Raising a lower bound for paired electrons, a few operators at a time: three Ti–Cl σ bonds of TiCl₄ with its Ti–Cl2, Ti–Cl3, Ti–Cl4 and Ti–Cl5 bonds stretched to 3.10 Å

TiCl₄, tetrahedral at the metal, with its Ti–Cl2, Ti–Cl3, Ti–Cl4 and Ti–Cl5 bonds stretched from 2.25 to 3.10 Å. We keep 6 electrons in 6 localized RHF/def2-SVP orbitals, and freeze the other 84. Filled in the mean field: 1 = σ(Ti–Cl3), 2 = σ(Ti–Cl4), 3 = σ(Ti–Cl5). Empty: 4 = σ*(Ti–Cl3), 5 = σ*(Ti–Cl4), 6 = σ*(Ti–Cl5).

We keep only the states in which every orbital is empty or holds a pair (seniority zero), so that each orbital is a pseudospin. Let b_p remove the pair from orbital p, and n_p = b_p†b_p. Operators on different orbitals commute, b_p b_p = 0 and b_p b_p† = 1 − n_p. Then H = Σ ε_p n_p + Σ_(p<q) [V_pq n_p n_q + K_pq (b_p†b_q + b_q†b_p)], where ε is the energy of a pair, V the repulsion of two pairs and K the exchange integral. It is defined by these rounded values, in millihartree, and any others are zero.
ε1 = −2705, ε2 = −2705, ε3 = −2705, ε4 = −2740, ε5 = −2740, ε6 = −2740
V12 = 655, V13 = 655, V14 = 1058, V15 = 894, V16 = 894, V23 = 655, V24 = 894, V25 = 1058, V26 = 894, V34 = 894, V35 = 894, V36 = 1058, V45 = 1294, V46 = 1294, V56 = 1294
K12 = 1, K13 = 1, K14 = 113, K15 = 5, K16 = 5, K23 = 1, K24 = 5, K25 = 113, K26 = 5, K34 = 5, K35 = 5, K36 = 113, K45 = 17, K46 = 17, K56 = 17

E₀ is the lowest energy of this H for 3 pairs. Leaving out states can only raise the energy, so a lower bound for this H is not one for the whole active space. ⟨H⟩ is linear in the moments, the expectation values of normal-ordered products. As H is real, we can take the state to be real, so that a product and its adjoint have the same moment. Minimizing ⟨H⟩ over all values of the moments that meet a chosen set of necessary conditions is a semidefinite program, and gives a lower bound (the moment or sum-of-squares hierarchy, or bootstrap).

The conditions that we impose are:
- Products of occupations have the moments of some probability distribution over determinants with 3 pairs. Any other moment has the box bounds ±0.5.
- The square O†O has ⟨O†O⟩ ≥ 0 for every real combination O of the operators in a chosen basis, so that their moment matrix ⟨A†B⟩ is positive semidefinite. The basis can hold products of b, b† and n on up to two orbitals. The matrix has a block for each change in the number of pairs: b (with nb), b† (with nb†), b†b (with 1, n and nn), bb and b†b†. A moment enters the program when it first appears in H or in a condition, so a larger basis can bring new unknowns. So we test a candidate on the known part of its matrix, leaving out the operators whose products with it are new moments.

This H is small enough to diagonalize, so we do that first. To make a trial state, we take the main kets of the exact lowest state, and optimize and round their amplitudes. This trial state, which we don't normalize, gives an upper bound. Its kets list the orbitals that hold a pair.
ψ = 20|1 2 3⟩ − 5|2 3 4⟩ − 5|1 3 5⟩ − 5|1 2 6⟩ + |3 4 5⟩ + |2 4 6⟩ + |1 5 6⟩
Its energy is U ≈ −6229.946, and its correlation energy, counted from its first ket, is 80. The orbitals hold 1.89, 1.89, 1.89, 0.11, 0.11 and 0.11 electrons. By the gap we mean U minus the lower bound, and by a gain or loss a rise or fall of the lower bound. We also use E₀ to judge our progress and decide when to stop.

We start with an empty basis. The bound is then −6573.

At each step we look for single operators or small groups that would rule out the current minimizer, and shortlist them, mainly by cheap estimates that use ψ. We try each candidate by solving again, and keep the one that raises the bound most per operator. Those that we show or work through are picked afterwards: the winner, and a sample that favours large gains and violations. Choices are made before rounding, and ties or very near ties are broken arbitrarily. Gains, losses and computed bounds follow from the rounded gaps, so a very small gain or loss shows as zero. Moments, matrix entries, weights and other diagnostics are each rounded from unrounded values, so they can disagree in the last digits, or show as zero when small. Numbers are computed in floating point unless they are called proved. Proved bounds are rounded outwards, and the windows between them come from the printed numbers, as do percentages. By the minimizer we mean the optimal moments, taken near their analytic centre if they aren't unique.

The dual solution is a certificate: it writes ⟨H⟩ as the bound plus nonnegative terms, such as weighted squares. A term's slack is its value in ψ, so the slacks add up to the gap and show where the bound, or ψ, falls short. In a tight certificate, an operator's square can therefore have a large weight only if the operator nearly annihilates ψ. A certificate's split into squares isn't unique, so squares that we quote in different places can come from different splits.

Step 1. The gap is 343. We try 13 candidates, and show 10.
Terms with most slack, taking at most one from each block: 226(0.5 + ⟨b1†b4⟩) has 61; 226(0.5 + ⟨b2†b5⟩) has 61; 226(0.5 + ⟨b3†b6⟩) has 61.
(a) The minimizer has ⟨b1†b4⟩ = −0.5 (−0.23 in ψ; coefficient 226 in ⟨H⟩, counting every term with this moment), ⟨n1⟩ = 1, ⟨n4⟩ = 0 and ⟨n1n4⟩ = 0. For O = b1†b4 + 0.4 n1,
⟨O†O⟩ = [⟨n4⟩ − ⟨n1n4⟩] + 0.16⟨n1⟩ + 0.8⟨b1†b4⟩ = 0.00 + 0.16 − 0.40 = −0.24, against 0.023 in ψ.
Adding n1 and b1†b4 would constrain ⟨b1†b4⟩, whose box-bound term has slack 61. They gain 86.
(b) For O = b4 + 0.4 b1,
⟨O†O⟩ = ⟨n4⟩ + 0.16⟨n1⟩ + 0.8⟨b1†b4⟩ = 0.00 + 0.16 − 0.40 = −0.24, against 0.023 in ψ.
Adding b1 and b4 would constrain ⟨b1†b4⟩, whose box-bound term has slack 61. They gain 86.
Gains from other candidates: b4, b5 and b6 → 51; b1†, b2† and b3† → 3; b1†, b2† and b5† → 92; b2†, b3† and b6† → 92; b4† and n4b1† → 86; b5† and n5b2† → 86; b6† and n6b3† → 86; n2b5† and n5b2† → 86.
We keep n1 and b1†b4. To see why b1†b4 and n1 go together, note that b1†b4|2 3 4⟩ = n1|1 2 3⟩. These kets have amplitudes −5 and 20 in ψ, so they cancel in b1†b4 + 0.25 n1. Its square averages to 0.00039 in ψ, against 0.056 for b1†b4 alone. The new certificate has n1 in the square of b1†b4 + 0.24 n1, with weight 470, and its cross terms with n1 supply all of the coefficient 226 of ⟨b1†b4⟩ in ⟨H⟩.

Step 2. The gap is 257.2. We try 13 candidates, and show 8.
Terms with most slack: 226(0.5 + ⟨b2†b5⟩) has 61; 226(0.5 + ⟨b3†b6⟩) has 61; 443⟨n1n2n6⟩ has 23.
(a) The minimizer has ⟨b2†b5⟩ = −0.5 (−0.23 in ψ; coefficient 226 in ⟨H⟩), ⟨n2⟩ = 1, ⟨n5⟩ = 0 and ⟨n2n5⟩ = 0. For O = b2†b5 + 0.4 n2,
⟨O†O⟩ = [⟨n5⟩ − ⟨n2n5⟩] + 0.16⟨n2⟩ + 0.8⟨b2†b5⟩ = 0.00 + 0.16 − 0.40 = −0.24, against 0.023 in ψ.
Adding n2 and b2†b5 would bring in the new moments ⟨n1b2†b5⟩, ⟨n2b1†b4⟩ and ⟨b1†b5†b2b4⟩, and constrain ⟨b2†b5⟩, whose box-bound term has slack 61. They gain 85.8, though neither helps alone.
(b) The minimizer has ⟨b3†b6⟩ = −0.5 (−0.23 in ψ; coefficient 226 in ⟨H⟩), ⟨n3⟩ = 1, ⟨n6⟩ = 0 and ⟨n3n6⟩ = 0. For O = n6b3† + 0.4 n3b6†,
⟨O†O⟩ = [⟨n6⟩ − ⟨n3n6⟩] + 0.16[⟨n3⟩ − ⟨n3n6⟩] + 0.8⟨b3†b6⟩ = 0.00 + 0.16 − 0.40 = −0.24, against 0.023 in ψ.
Adding n3b6† and n6b3† would constrain ⟨b3†b6⟩, whose box-bound term has slack 61. They gain 85.8.
(c) For O = n6b3† + 0.4 b6†,
⟨O†O⟩ = [⟨n6⟩ − ⟨n3n6⟩] + 0.16[1 − ⟨n6⟩] + 0.8⟨b3†b6⟩ = 0.00 + 0.16 − 0.40 = −0.24, against 0.023 in ψ.
Adding b6† and n6b3† would constrain ⟨b3†b6⟩, whose box-bound term has slack 61. They gain 85.8.
Gains from other candidates: b2 and b5 → 85.8; b4, b5 and b6 → 50.9; b1†, b2† and b3† → 3.0; b5† and n5b2† → 85.8; n2b5† and n5b2† → 85.8.
We keep n2 and b2†b5. Note that b2†b5|1 3 5⟩ = n2|1 2 3⟩. These kets have amplitudes −5 and 20 in ψ, so they cancel in b2†b5 + 0.25 n2. Its square averages to 0.00039 in ψ, against 0.056 for b2†b5 alone. The new certificate has n2 in the square of b2†b5 + 0.24 n2, with weight 470, and its cross terms with n2 supply all of the coefficient 226 of ⟨b2†b5⟩ in ⟨H⟩.

Step 3. The gap is 171.4. We try 13 candidates, and show 11.
Terms with most slack: 226(0.5 + ⟨b3†b6⟩) has 61; 443⟨n1n2n6⟩ has 23; 34(0.5 + ⟨b4†b5⟩) has 17.
(a) The minimizer has ⟨b3†b6⟩ = −0.5 (−0.23 in ψ; coefficient 226 in ⟨H⟩), ⟨n3⟩ = 1, ⟨n6⟩ = 0 and ⟨n3n6⟩ = 0. For O = b3†b6 + 0.4 n3,
⟨O†O⟩ = [⟨n6⟩ − ⟨n3n6⟩] + 0.16⟨n3⟩ + 0.8⟨b3†b6⟩ = 0.00 + 0.16 − 0.40 = −0.24, against 0.023 in ψ.
Adding n3 and b3†b6 would bring in 6 new moments, and constrain ⟨b3†b6⟩, whose box-bound term has slack 61. They gain 85.9, though neither helps alone.
(b) For O = b6 + 0.4 b3,
⟨O†O⟩ = ⟨n6⟩ + 0.16⟨n3⟩ + 0.8⟨b3†b6⟩ = 0.00 + 0.16 − 0.40 = −0.24, against 0.023 in ψ.
Adding b3 and b6 would constrain ⟨b3†b6⟩, whose box-bound term has slack 61. They gain 85.9.
(c) The minimizer has ⟨b1†b6⟩ = −0.5 (0.00 in ψ; coefficient 10 in ⟨H⟩), ⟨n1⟩ = 0.95 and ⟨n1n6⟩ = 0. For O = b1†b6 + 0.4 n1,
⟨O†O⟩ = [⟨n6⟩ − ⟨n1n6⟩] + 0.16⟨n1⟩ + 0.8⟨b1†b6⟩ = 0.00 + 0.15 − 0.40 = −0.25, against 0.15 in ψ.
Adding b1†b6 would bring in the new moments ⟨n1b4†b6⟩, ⟨n2b1†b6⟩ and ⟨b1†b5†b2b6⟩, and constrain ⟨b4†b6⟩ and ⟨b1†b6⟩, whose box-bound terms have slack 17 + 5 = 22. It gains 5.0. The new minimizer satisfies this square mainly by moving ⟨b1†b6⟩ from −0.5 to 0.00.
Gains from other candidates: b1†b2 → 1.0; b1†b5 → 5.0; b2†b1 → 1.0; b2†b3 → 1.0; b2†b4 → 5.0; b2†b6 → 5.0; b4, b5 and b6 → 49.1; b6† and n6b3† → 85.9.
We keep n3 and b3†b6. Note that b3†b6|1 2 6⟩ = n3|1 2 3⟩. These kets have amplitudes −5 and 20 in ψ, so they cancel in b3†b6 + 0.25 n3. Its square averages to 0.00039 in ψ, against 0.056 for b3†b6 alone. The new certificate has n3 in the square of b3†b6 + 0.24 n3, with weight 470, and its cross terms with n3 supply all of the coefficient 226 of ⟨b3†b6⟩ in ⟨H⟩.

In tables, O combines the new operators, and perhaps some already in the basis, so that its square has a negative average at the minimizer.

Step 4. The gap is 85.5. We try 19 candidates, and show 8.
Terms with most slack: 34(0.5 + ⟨b4†b5⟩) has 17; 34(0.5 + ⟨b4†b6⟩) has 17; 34(0.5 + ⟨b5†b6⟩) has 17.
The off-diagonal moments that lower the minimizer's energy most, relative to ψ, are ⟨b4†b5⟩ = −0.5 (0.00 in ψ; coefficient 34 in ⟨H⟩), ⟨b4†b6⟩ = −0.5 (0.00 in ψ; coefficient 34 in ⟨H⟩), ⟨b5†b6⟩ = −0.5 (0.00 in ψ; coefficient 34 in ⟨H⟩) and ⟨b1†b5⟩ = −0.5 (0.00 in ψ; coefficient 10 in ⟨H⟩).
The minimizer has ⟨b1†b2⟩ = −0.5 (0.00 in ψ; coefficient 2 in ⟨H⟩), ⟨n1⟩ = 0.95, ⟨n2⟩ = 0.95 and ⟨n1n2⟩ = 0.89. For O = b2†b1 + 0.8 n2 − 0.5 n1,
⟨O†O⟩ = [⟨n1⟩ − ⟨n1n2⟩] + 0.64⟨n2⟩ + 0.25⟨n1⟩ + 1.6⟨b1†b2⟩ − 0.8⟨n1n2⟩ = 0.06 + 0.61 + 0.24 − 0.80 − 0.71 = −0.60, against 0.18 in ψ.
Adding b2†b1 would bring in the new moments ⟨n3b1†b2⟩, ⟨n2b1†b5⟩ and ⟨b1†b3†b2b6⟩, and constrain ⟨b1†b5⟩ and ⟨b1†b2⟩, whose box-bound terms have slack 5 + 1 = 6. It gains 1.0.
Other candidates:
add | O | ⟨O†O⟩ | in ψ | gain
b1†b2 | b1†b2 + 0.8 n1 − 0.5 n2 | −0.62 | 0.18 | 1.0
b1†b5 | b1†b5 + 0.4 n1 | −0.25 | 0.15 | 5.0
b2†b4 | b2†b4 + 0.4 n2 | −0.25 | 0.15 | 5.0
b2†b6 | b2†b6 + 0.4 n2 | −0.25 | 0.15 | 5.0
b3†b4 | b3†b4 + 0.4 n3 | −0.25 | 0.15 | 5.0
n4, b4†b5 | n4 + b4†b5 | −0.89 | 0.11 | 15.1
b4, b5, b6 | b4 + b5 + b6 | −2.8 | 0.17 | 48.1
We keep b4, b5 and b6.

Step 5. The gap is 37.4. We try 21 candidates, and show 11.
Terms with most slack: 10(0.5 + ⟨b1†b5⟩) has 5; 10(0.5 + ⟨b1†b6⟩) has 5; 10(0.5 + ⟨b2†b4⟩) has 5.
Off the diagonal, the energy is lowered most by ⟨b1†b5⟩ = −0.5 (0.00 in ψ; coefficient 10 in ⟨H⟩), ⟨b1†b6⟩ = −0.5 (0.00 in ψ; coefficient 10 in ⟨H⟩), ⟨b2†b4⟩ = −0.5 (0.00 in ψ; coefficient 10 in ⟨H⟩) and ⟨b2†b6⟩ = −0.5 (0.00 in ψ; coefficient 10 in ⟨H⟩).
The minimizer has ⟨b2†b4⟩ = −0.5 (0.00 in ψ; coefficient 10 in ⟨H⟩), ⟨b2†b6⟩ = −0.5 (0.00 in ψ; coefficient 10 in ⟨H⟩), ⟨n2⟩ = 0.94, ⟨n4⟩ = 0.06, ⟨n6⟩ = 0.06 and ⟨b4†b6⟩ = −0.03. For O = b4 + b6 + 0.8 b2,
⟨O†O⟩ = ⟨n4⟩ + ⟨n6⟩ + 0.64⟨n2⟩ + 2⟨b4†b6⟩ + 1.6⟨b2†b4⟩ + 1.6⟨b2†b6⟩ = 0.06 + 0.06 + 0.60 − 0.06 − 0.80 − 0.80 = −0.94, against 0.72 in ψ.
Adding b2 would constrain ⟨b2†b4⟩ and ⟨b2†b6⟩, whose box-bound terms have slack 5.0 + 5.0 = 10.0. It gains 10.9.
Other candidates:
add | O | ⟨O†O⟩ | in ψ | gain
b1†b2 | b1†b2 + 0.8 n1 − 0.5 n2 | −0.61 | 0.18 | 1.0
b1†b6 | b1†b6 + 0.4 n1 | −0.25 | 0.15 | 4.8
b3†b4 | b3†b4 + 0.4 n3 | −0.25 | 0.15 | 4.8
b1 | b5 + b6 + 0.8 b1 | −0.94 | 0.72 | 10.9
b1, b2 | b6 + 0.5 b1 + 0.5 b2 | −0.72 | 0.53 | 22.7
b1, b2, b3 | b4 + 0.7 b2 + 0.7 b3 + 0.5 b1 | −1.6 | 1.0 | 34.6
b2, b3 | b4 + 0.5 b2 + 0.5 b3 | −0.72 | 0.53 | 22.7
b3 | b4 + b5 + 0.8 b3 | −0.94 | 0.72 | 10.9
b2†, b3†, b4† | b2† + b3† + 0.6 b4† | −1.7 | 0.45 | 6.3
n2b4†, n4b2† | n4b2† + 0.5 n2b4† | −0.28 | 0.22 | 4.9
We keep b1, b2 and b3. Note that b4|2 3 4⟩ = b1|1 2 3⟩. These kets have amplitudes −5 and 20 in ψ, so they cancel in b4 + 0.25 b1. Its square averages to 0.00039 in ψ, against 0.056 for b4 alone. The new certificate has b1 in the square of b4 + 0.24 b1 + 0.04 b5 + 0.04 b6 + …, with weight 470, and its cross terms with b1 supply all of the coefficient 226 of ⟨b1†b4⟩ in ⟨H⟩.

Step 6. The gap is 2.810. We try 32 candidates, and show 13.
Slack in each block or other part of the certificate, leaving out any that rounds to zero: box bounds 1.27, determinants 1.01, b 0.53.
Terms with most slack: 0.85(0.5 − ⟨b1†b2⟩) has 0.42; 0.85(0.5 − ⟨b1†b3⟩) has 0.42; 0.85(0.5 − ⟨b2†b3⟩) has 0.42.
(a) The minimizer has ⟨b1†b2⟩ = 0.5 (0.00 in ψ; coefficient 2 in ⟨H⟩), ⟨n1⟩ = 0.94, ⟨n2⟩ = 0.94, ⟨n1n5⟩ = 0.055 and ⟨n1b2†b5⟩ = −0.215. For O = n1b5 + 0.3 b2 − 0.2 b1,
⟨O†O⟩ = ⟨n1n5⟩ + 0.09⟨n2⟩ + 0.04⟨n1⟩ + 0.6⟨n1b2†b5⟩ − 0.12⟨b1†b2⟩ = 0.0550 + 0.0846 + 0.0376 − 0.1290 − 0.0600 = −0.0118, against 0.045 in ψ.
Adding n1b5 would bring in the new moments ⟨n1b3†b5⟩, ⟨n1b4†b5⟩ and ⟨n1b5†b6⟩. It gains 0.608.
(b) The minimizer has ⟨n1n2⟩ = 0.89. For O = b2†b1 − 0.8 n2 + 0.5 n1,
⟨O†O⟩ = [⟨n1⟩ − ⟨n1n2⟩] + 0.64⟨n2⟩ + 0.25⟨n1⟩ − 1.6⟨b1†b2⟩ − 0.8⟨n1n2⟩ = 0.05 + 0.60 + 0.24 − 0.80 − 0.71 = −0.62, against 0.18 in ψ.
Adding b2†b1 would bring in the new moments ⟨n3b1†b2⟩, ⟨n2b1†b5⟩ and ⟨b1†b3†b2b6⟩, and constrain ⟨b1†b2⟩, whose box-bound term has slack 0.42. It gains 0.358.
Gains from other candidates: b1†b2 → 0.358; b1†b3 → 0.358; b2†b3 → 0.358; b3†b2 → 0.358; n1b2 → 0.230; n1b6 → 0.608; n2b6 → 0.608; n3b1 → 0.230; n3b4 → 0.608; n3b5 → 0.608; b1†b3† and b3†b4† → 0.263.
We keep n1b5.

Step 7. The gap is 2.202. We try 32 candidates, and show 7.
Off the diagonal, the energy is lowered most by ⟨b1†b6⟩ = −0.12 (0.00 in ψ; coefficient 10 in ⟨H⟩), ⟨b2†b6⟩ = −0.12 (0.00 in ψ; coefficient 10 in ⟨H⟩) and ⟨b3†b4⟩ = −0.12 (0.00 in ψ; coefficient 10 in ⟨H⟩).
add | O | ⟨O†O⟩ | in ψ | gain
1, b1†b2, n1n2 | b1†b2 + 0.6 n1n2 − 0.7 | −0.18 | 0.12 | 0.130
b1†b3 | b1†b3 − 0.8 n1 + 0.5 n3 | −0.62 | 0.18 | 0.345
b2†b3 | b2†b3 − 0.8 n2 + 0.5 n3 | −0.62 | 0.18 | 0.359
n1b6 | n1b6 + 0.3 b3 − 0.2 b1 | −0.011 | 0.045 | 0.594
n3b4 | n3b4 + 0.3 b1 − 0.2 b3 | −0.011 | 0.045 | 0.592
n2b3†, n3b2† | n2b3† − n3b2† | −0.89 | 0.11 | 0.377
b1†b3†, b1†b6† | b1†b3† + 0.2 b1†b6† | −0.0031 | 0.00008 | 0.257
We keep n1b6.

Step 8. The gap is 1.608. We try 31 candidates, and show 10.
Slack by part: box bounds 0.42, determinants 0.34, b†b 0.19, b 0.66.
Terms with most slack: 0.84(0.5 − ⟨b2†b3⟩) has 0.42; 161⟨n1n5n6⟩ has 0.34.
(a) The minimizer has ⟨b2†b3⟩ = 0.5 (0.00 in ψ; coefficient 2 in ⟨H⟩), ⟨n2⟩ = 0.95, ⟨n3⟩ = 0.95, ⟨n2n6⟩ = 0.054 and ⟨n2b3†b6⟩ = −0.215. For O = n2b6 + 0.3 b3 − 0.2 b2,
⟨O†O⟩ = ⟨n2n6⟩ + 0.09⟨n3⟩ + 0.04⟨n2⟩ + 0.6⟨n2b3†b6⟩ − 0.12⟨b2†b3⟩ = 0.0540 + 0.0855 + 0.0380 − 0.1290 − 0.0600 = −0.0115, against 0.045 in ψ.
Adding n2b6 would bring in 4 new moments. It gains 0.527.
(b) The minimizer has ⟨n2n3⟩ = 0.89. For O = n2b3† − n3b2†,
⟨O†O⟩ = [⟨n2⟩ − ⟨n2n3⟩] + [⟨n3⟩ − ⟨n2n3⟩] − 2⟨b2†b3⟩ = 0.06 + 0.06 − 1.00 = −0.88, against 0.11 in ψ.
Adding n2b3† and n3b2† gains 0.377.
(c) For O = b3†b2 − 0.8 n3 + 0.5 n2,
⟨O†O⟩ = [⟨n2⟩ − ⟨n2n3⟩] + 0.64⟨n3⟩ + 0.25⟨n2⟩ − 1.6⟨b2†b3⟩ − 0.8⟨n2n3⟩ = 0.06 + 0.61 + 0.24 − 0.80 − 0.71 = −0.60, against 0.18 in ψ.
Adding b3†b2 would bring in the new moments ⟨n1b2†b3⟩, ⟨b1†b2†b3b4⟩ and ⟨n3b2†b6⟩. It gains 0.364.
Gains from other candidates: b2†b3 → 0.364; b2†b6 → 0.446; b3†b5 → 0.446; n3b2 → 0.241; n3b5 → 0.527; b2† and b3† → 0.377; b1†b4†, b1†b5† and b1†b6† → 0.226.
We keep n2b6. The new certificate has n2b6 in the square of b6 − 0.63 n2b6 + 0.09 b3 + …, with weight 183.

If a square averages to −v at the minimizer, forcing it up to zero should raise the bound by about kv²/2, where k is its stiffness. A new operator often gains more than that, since it allows other squares too. One extra solve gives the stiffness of every square: 1/k = gᵀ(∇²Φ)⁻¹g, where g is the gradient of that average with respect to the independent moments, and Φ = −μ Σ log det is the interior-point solver's barrier, summed over the blocks and scalar inequalities, at the central path's point with μ = gap/200. These estimates can be a poor guide, so we leave them out at steps where box bounds account for much of the gap, and out of a step's table, or its set of worked examples, if that has an estimate far above the gap.

Step 9. The gap is 1.081. We try 31 candidates, and show 9.
Slack by part: b†b 0.22, b 0.86.
(a) The minimizer has ⟨b1†b2⟩ = 0.21 (0.00 in ψ; coefficient 2 in ⟨H⟩), ⟨n1⟩ = 0.95, ⟨n2⟩ = 0.95 and ⟨n1n2⟩ = 0.89. For O = b1†b2 − 0.7 n1 + 0.6 n2,
⟨O†O⟩ = [⟨n2⟩ − ⟨n1n2⟩] + 0.49⟨n1⟩ + 0.36⟨n2⟩ − 1.4⟨b1†b2⟩ − 0.84⟨n1n2⟩ = 0.060 + 0.466 + 0.342 − 0.294 − 0.748 = −0.174, against 0.11 in ψ.
Adding b1†b2 would bring in the new moments ⟨n1b2†b4⟩, ⟨n3b1†b2⟩ and ⟨b1†b6†b2b3⟩, and give the enlarged matrix the lowest eigenvalue −0.10, whose eigenvector's square has stiffness 87, which suggests a gain of 0.44. It gains 0.131.
(b) For O = n1b2† − n2b1†,
⟨O†O⟩ = [⟨n1⟩ − ⟨n1n2⟩] + [⟨n2⟩ − ⟨n1n2⟩] − 2⟨b1†b2⟩ = 0.06 + 0.06 − 0.42 = −0.30, against 0.11 in ψ.
Adding n1b2† and n2b1† would give eigenvalue −0.16 and stiffness 50, so we expect 0.64. They gain 0.103.
(c) For O = b1† − b2†,
⟨O†O⟩ = [1 − ⟨n1⟩] + [1 − ⟨n2⟩] − 2⟨b1†b2⟩ = 0.05 + 0.05 − 0.42 = −0.32, against 0.11 in ψ.
Adding b1† and b2† would give eigenvalue −0.15 and stiffness 50, so we expect 0.56. They gain 0.102.
Gains from other candidates: b1†b3 → 0.108; b2†b3 → 0.081; b3†b1 → 0.081; b3†b2 → 0.059; n2b1 → 0.112; b1† and n1b2† → 0.103.
We keep b1†b2.

Step 10. The gap is 0.950. We try 31 candidates, and show 8.
(a) The minimizer has ⟨b2†b6†b3b5⟩ = 0.0518 (0.0544 in ψ; coefficient 0 in ⟨H⟩) and ⟨n6⟩ = 0.0532 (0.0565 in ψ). For A = b3†b6, B = b2†b5, C = n2n3 and D = n1,
⟨A†A⟩ = ⟨n6⟩ − ⟨n3n6⟩ = 0.0532
⟨A†B⟩ = ⟨b2†b6†b3b5⟩ = 0.05176, ⟨B†B⟩ = ⟨n5⟩ − ⟨n2n5⟩ = 0.0531
⟨A†C⟩ = ⟨n2b3†b6⟩ = −0.2168, ⟨B†C⟩ = ⟨n3b2†b5⟩ = −0.2137, ⟨C†C⟩ = ⟨n2n3⟩ = 0.895
⟨A†D⟩ = ⟨n1b3†b6⟩ = −0.2169, ⟨B†D⟩ = ⟨n1b2†b5⟩ = −0.2161, ⟨C†D⟩ = ⟨n1n2n3⟩ = 0.844, ⟨D†D⟩ = ⟨n1⟩ = 0.947
So O = A + 0.7B + 0.26C + 0.15D has ⟨O†O⟩ = −0.0016, against 0.00071 in ψ.
Adding n2n3 would bring in the new moment ⟨n2n3b1†b4⟩, and give eigenvalue −0.0010 and stiffness 52000, so we expect 0.026. It gains 0.109.
(b) The minimizer has ⟨b1†b3⟩ = 0.20 (0.00 in ψ; coefficient 2 in ⟨H⟩), ⟨n1⟩ = 0.95, ⟨n3⟩ = 0.95 and ⟨n1n3⟩ = 0.90. For O = b1†b3 − 0.7 n1 + 0.6 n3,
⟨O†O⟩ = [⟨n3⟩ − ⟨n1n3⟩] + 0.49⟨n1⟩ + 0.36⟨n3⟩ − 1.4⟨b1†b3⟩ − 0.84⟨n1n3⟩ = 0.050 + 0.466 + 0.342 − 0.280 − 0.756 = −0.178, against 0.11 in ψ.
Adding b1†b3 would bring in 4 new moments, and give eigenvalue −0.10 and stiffness 64, so we expect 0.32. It gains 0.107.
Gains from other candidates: the constant → 0.108; b3†b1 → 0.080; b3†b4 → 0.035; n2n6 → 0.096; n3b1 → 0.099; b1†, b2† and b3† → 0.146.
We keep n2n3. Note that b3†b6|1 2 6⟩ = n2n3|1 2 3⟩. These kets have amplitudes −5 and 20 in ψ, so they cancel in b3†b6 + 0.25 n2n3. Its square averages to 0.0022 in ψ, against 0.056 for b3†b6 alone. The new certificate has n2n3 in the square of b3†b6 + 0.39 b2†b5 + 0.13 n2n3 + 0.11 n3 + …, with weight 183.

Step 11. The gap is 0.841. We try 31 candidates, and show 14.
(a) The minimizer has ⟨b2†b3⟩ = 0.21 (0.00 in ψ; coefficient 2 in ⟨H⟩), ⟨n2⟩ = 0.95, ⟨n3⟩ = 0.95 and ⟨n2n3⟩ = 0.90. For O = b3†b2 − 0.8 n3 + 0.7 n2n3,
⟨O†O⟩ = [⟨n2⟩ − ⟨n2n3⟩] + 0.64⟨n3⟩ + 0.49⟨n2n3⟩ − 1.6⟨b2†b3⟩ − 1.12⟨n2n3⟩ = 0.05 + 0.61 + 0.44 − 0.34 − 1.01 = −0.25, against 0.10 in ψ.
Adding b3†b2 would bring in 4 new moments, and give eigenvalue −0.13 and stiffness 32, so we expect 0.27. It gains 0.078.
(b) The minimizer has ⟨n6⟩ = 0.0524 (0.056 in ψ), ⟨b4†b6⟩ = 0.0099 (0.000 in ψ; coefficient 34 in ⟨H⟩), ⟨n4⟩ = 0.053, ⟨n1n6⟩ = 0.05073, ⟨n4n6⟩ = 0.00169, ⟨n1n4n6⟩ = 0 and ⟨n1b4†b6⟩ = 0.0005. For O = b6 − n1b6 − 0.7 n4b6 − 0.2 b4,
⟨O†O⟩ = ⟨n6⟩ + ⟨n1n6⟩ + 0.49⟨n4n6⟩ + 0.04⟨n4⟩ − 2⟨n1n6⟩ − 1.4⟨n4n6⟩ − 0.4⟨b4†b6⟩ + 1.4⟨n1n4n6⟩ + 0.4⟨n1b4†b6⟩ = 0.10608 (diagonal) − 0.10759 (cross terms) = −0.00151, against 0.0024 in ψ.
Adding n4b6 would bring in 5 new moments, and give eigenvalue −0.00062 and stiffness 820000, so we expect 0.16. It gains 0.122.
Gains from other candidates: the constant, b3†b1 and n1n3 → 0.120; b1†b3 → 0.118; b2†b3 → 0.078; b3†b1 → 0.116; b4†b2 → 0.028; b4†b5 → 0.008; n3b1 → 0.119; n3b2 → 0.101; n5b6 → 0.102; b1†, b3† and b6† → 0.150; n1b3† and n3b1† → 0.117; b1†b4† and b1†b6† → 0.122.
We keep n4b6.

Step 12. The gap is 0.719. We try 31 candidates, and show 8.
Terms with most slack: the square of b4 + 0.23 b1 + 0.11 n4b6 + 0.09 n1b6 + … with weight 463 has 0.22; the square of b2†b5 + 0.38 b3†b6 + 0.16 n2 + 0.08 n1 + … with weight 233 has 0.11.
Off the diagonal, the energy is lowered most by ⟨b3†b5⟩ = −0.05 (0.00 in ψ; coefficient 10 in ⟨H⟩), ⟨b2†b6⟩ = −0.04 (0.00 in ψ; coefficient 10 in ⟨H⟩) and ⟨b3†b4⟩ = −0.026 (0.000 in ψ; coefficient 10 in ⟨H⟩).
add | lowest eigenvector of the enlarged matrix | eigenvalue −v | eigenvector's square in ψ | k | kv²/2 | gain
b2†b3 | 0.7 b2†b3 − 0.6 n2 + 0.3 n2n3 + 0.2 n3 + … | −0.14 | 0.051 | 19 | 0.19 | 0.064
b2†b4 | 0.9 b2†b4 + 0.2 n2 − 0.2 n1 + 0.2 b1†b2 | −0.0010 | 0.0080 | 4300 | 0.002 | 0.005
b3†b2 | 0.7 b3†b2 − 0.6 n3 + 0.3 n2n3 + 0.2 n2 + … | −0.14 | 0.051 | 19 | 0.19 | 0.064
n1b2 | 0.6 n1b5 + 0.6 n2b6 − 0.5 b6 + 0.2 n1b2 + … | −0.0010 | 0.0017 | 4100 | 0.002 | 0.004
n3b2 | 0.7 n2b6 + 0.5 n3b2 − 0.5 b2 + 0.3 b3 + … | −0.033 | 0.027 | 200 | 0.11 | 0.073
n5b6 | 0.7 n2b6 − 0.5 b6 + 0.5 n5b6 + 0.2 b5 + … | −0.00062 | 0.00077 | 480000 | 0.092 | 0.093
b2†, n2b3† | 0.7 n2b3† − 0.7 b2† | −0.17 | 0.055 | 13 | 0.19 | 0.063
b2†b5†, b2†b6† | b2†b5† − 0.2 b2†b6† | −0.0015 | 0.0015 | 90000 | 0.10 | 0.093
We keep n5b6.

Step 13. The gap is 0.626. We try 30 candidates.
Slack by part: b†b 0.22, b 0.41.
As a check, we then solve for each operator not yet in block b, with these gains: n1b2 → 0.001; n1b3 → 0.026; n1b4 → 0.002; n2b1 → 0.017; n2b3 → 0.027; n2b4 → 0.052; n2b5 → 0.003; n3b1 → 0.014; n3b2 → 0.000; n3b4 → 0.056; n3b5 → 0.050; n3b6 → 0.031; n4b1 → 0.000; n4b2 → 0.000; n4b3 → 0.001; n4b5 → 0.003; n5b1 → 0.009; n5b2 → 0.001; n5b3 → 0.018; n5b4 → 0.017; n6b1 → 0.002; n6b2 → 0.001; n6b3 → 0.002; n6b4 → 0.001; n6b5 → 0.001.
The best of these is also the best of our candidates. We keep n3b4. The new certificate has n3b4 in the square of b4 − 0.22 n3b4 + 0.19 b1 + 0.03 n4b6 + …, with weight 192.

Step 14. The gap is 0.570. We try 31 candidates, and show 9.
add | eigenvector | −v | in ψ | k | kv²/2 | gain
b4†b1 | 0.6 b1†b4 + 0.5 n3 − 0.5 n2n3 + 0.1 b4†b1 + … | −0.0012 | 0.0010 | 15000 | 0.011 | 0.023
b4†b2 | 0.9 b1†b2 − 0.3 n3 + 0.2 n2n3 + 0.2 b4†b2 + … | −0.021 | 0.015 | 210 | 0.046 | 0.035
n2n4 | 0.8 b1†b4 − 0.4 n2n4 + 0.4 n2 + 0.3 b1†b2 + … | −0.00086 | 0.0064 | 4000 | 0.001 | 0.015
n2b4 | 0.7 n3b4 − 0.6 n2b4 + 0.3 n2b6 + 0.2 b4 + … | −0.0023 | 0.0035 | 6800 | 0.018 | 0.028
n3b1 | 0.7 n3b4 + 0.6 n1b6 + 0.3 n3b1 + 0.2 b4 + … | −0.0052 | 0.0036 | 1300 | 0.018 | 0.039
n3b5 | 0.6 n3b5 − 0.5 b4 + 0.5 n3b4 − 0.3 n1b5 + … | −0.0044 | 0.0023 | 1700 | 0.016 | 0.044
b1†, b4†, n1b2† | 0.8 b1† − 0.5 n1b2† + 0.2 b4† | −0.028 | 0.015 | 180 | 0.071 | 0.032
b1†, n1b2†, n1b4† | 0.8 b1† − 0.5 n1b2† + 0.2 n1b4† | −0.028 | 0.015 | 180 | 0.071 | 0.032
b1†b2†, b1†b4† | 0.7 b1†b4† + 0.7 b1†b2† | −0.011 | 0.0010 | 2100 | 0.13 | 0.034
We keep n3b5. The new certificate has n3b5 in the square of b5 − 0.36 n3b5 + 0.17 b2 + 0.09 n1b5 + …, with weight 111.

With 21 operators added, the bound is −6230.472 and the gap is 0.526. We stop here, because little is left to gain in this way.

Gains from completing one block: b†b → 0.180; b → 0.179; b† → 0.179; bb → 0.032; b†b† → 0.125.
Putting every allowed operator into the basis would leave a gap of 0.346.

A cheaper search takes the candidate with the highest score per operator at each step, without trying the others. Let −v be the lowest eigenvalue that the candidate's block would have at the minimizer, and s the average in ψ of that eigenvector's square. From the same start, each score picks up to 13 operators, and stops sooner if it finds no candidate that fits. These are its picks, and the gap after each:
By the violation v: b4, b5 and b6 → 292.1; b1 → 196.2; b2 → 99.8; b3 → 2.810; b1† and b2† → 2.434; b3† → 1.680; b4† → 1.589; b5† → 1.543; b6† → 1.543; n5b1† → 1.543.
By the relative violation v/(v + s): n1b2† and n2b1† → 342; n1b3† and n3b1† → 341; b1†b2† and b1†b3† → 340; n4b5† and n5b4† → 323; n4b6† and n6b4† → 306; b4†b5 and b4†b6 → 289.1.
By their product v²/(v + s): b4, b5 and b6 → 292.1; b1, b2 and b3 → 2.810; n1b2† and n2b1† → 2.434; n1b3† and n3b1† → 2.057; b1†b2† and b1†b3† → 1.680; n1b5 → 1.651.
The search above left 2.202 after 13 operators.

The sum-of-squares certificate for the conditions that we chose, rounded to rational numbers and verified in exact arithmetic, proves E₀ ≥ −6230.472. These are some of its main squares:
weight | operator | slack
1156 | b6 − 0.4 n2b6 − 0.34 n5b6 − 0.33 n1b6 + … | 0.03
446 | b5 − 0.2 n1b5 + 0.17 b2 − 0.09 n3b5 + … | 0.06
287 | b4 + 0.2 b1 − 0.14 n3b4 + 0.05 n4b6 + … | 0.08
266 | b1†b4 + 0.21 n1 + 0.03 n3 | 0.10
142 | n5b6 + 0.9 n2b6 + 0.18 b3 − 0.14 n1b6 + … | 0.03
121 | n4b6 + 0.87 n1b6 + 0.18 b3 − 0.09 n2b6 + … | 0.04

With the trial state, we have proved −6230.472 ≤ E₀ ≤ −6229.945, a window of 0.527, or 0.66% of ψ's correlation energy. Our earlier diagonalization gave E₀ ≈ −6230.292, so the lower bound is off by 0.180 and the upper by 0.347.